An electron in a tetragonal nanocrystal with 20 facets

In nm, the crystal is cut out by x ≤ 3, 2x + z ≤ 8 and x + 2z ≤ 8, with their images under all sign changes and the exchange of x and y. Bound the lowest eigenvalue λ of the continuum −∇² with hard walls, and the confinement energy 38.1λ/m meV for an effective mass of m = 0.25 electron masses.

Bounds are rounded outwards (lower ones down, upper ones up). Gaps, percentages and energies in meV come from the printed bounds.

facet | copies | corners | area | distance from (0, 0, 0) | copies×area/distance
x = 3 | 4 | (3, −3, −2), (3, 3, −2), (3, 3, 2), (3, −3, 2) | 24 | 3 | 32
2x + z = 8 | 8 | (3, −3, 2), (3, 3, 2), (8/3, 8/3, 8/3), (8/3, −8/3, 8/3) | 17√5/9 | 8√5/5 | 85/9
x + 2z = 8 | 8 | (8/3, −8/3, 8/3), (8/3, 8/3, 8/3), (0, 0, 4) | 32√5/9 | 8√5/5 | 160/9

The volume is 96 + 1088/27 + 2048/27 = 5728/27, and a ball of that volume has a lower level (Faber–Krahn), so λ ≥ 0.7209. A trial state that is constant on scaled copies of the surface gives λ ≤ π²Σ(area/distance)/(3×volume) ≈ π²×59.222/(3×212.15), at most 0.9184.

The section at height z or −z has the area S = 36 for 0 ≤ z ≤ 2, 64 − 16z + z² for 2 ≤ z ≤ 8/3 and 256 − 128z + 16z² for 8/3 ≤ z ≤ 4. By Faber–Krahn in the plane it costs at least V = (2.4048255…)²π/S, so the lowest level of −f″ + Vf is a lower bound. With each slab's least V, integrate −f″ + Vf = 0.689f downwards from f(4) = 0:

down to z | largest S | V ≥ | −f′/f
3.75 | 1.000 | 18.1 | 5.36
3.5 | 4.000 | 4.54 | 2.79
3.25 | 9.000 | 2.01 | 1.85
3 | 16.00 | 1.13 | 1.34
2.75 | 25.00 | 0.726 | 1.01
2.5 | 30.25 | 0.600 | 0.791
2.25 | 33.06 | 0.549 | 0.630
2 | 36.00 | 0.504 | 0.504
1.75 | 36.00 | 0.504 | 0.406
1.5 | 36.00 | 0.504 | 0.327
1.25 | 36.00 | 0.504 | 0.259
1 | 36.00 | 0.504 | 0.200
0.75 | 36.00 | 0.504 | 0.146
0.5 | 36.00 | 0.504 | 0.096
0.25 | 36.00 | 0.504 | 0.048
0 | 36.00 | 0.504 | 0.0019

With no node and f still growing at the middle, λ ≥ 0.689. Among states even under x → −x, y → −y and z → −z, Liu's Crouzeix–Raviart bound (10168 faces) puts the first two levels above 0.745 and 2.18. Given the second, Lehmann–Goerisch turns each Ritz upper bound into a lower one, here with polynomials on 74 tetrahedra:

degree | functions | lower | upper | gap/upper | time
2 | 102 | 0.779 | 0.792 | 1.6% | 20 ms
3 | 338 | 0.78376 | 0.78437 | 0.078% | 50 ms
4 | 796 | 0.78395 | 0.78411 | 0.020% | 0.1 s
6 | 2674 | 0.784017 | 0.784044 | 0.0034% | 0.6 s

With 0.784017 ≤ λ ≤ 0.784044, the energy is 119.484 to 119.489 meV, of which Faber–Krahn proves 92% and the slices 88%. The lowest level that is odd under x → −x lies in [1.63624, 1.63669], by the same method, so it is 129.87 to 129.95 meV higher. The lowest level that is odd under z → −z lies in [1.47469, 1.47529], by the same method, so it is 105.25 to 105.36 meV higher.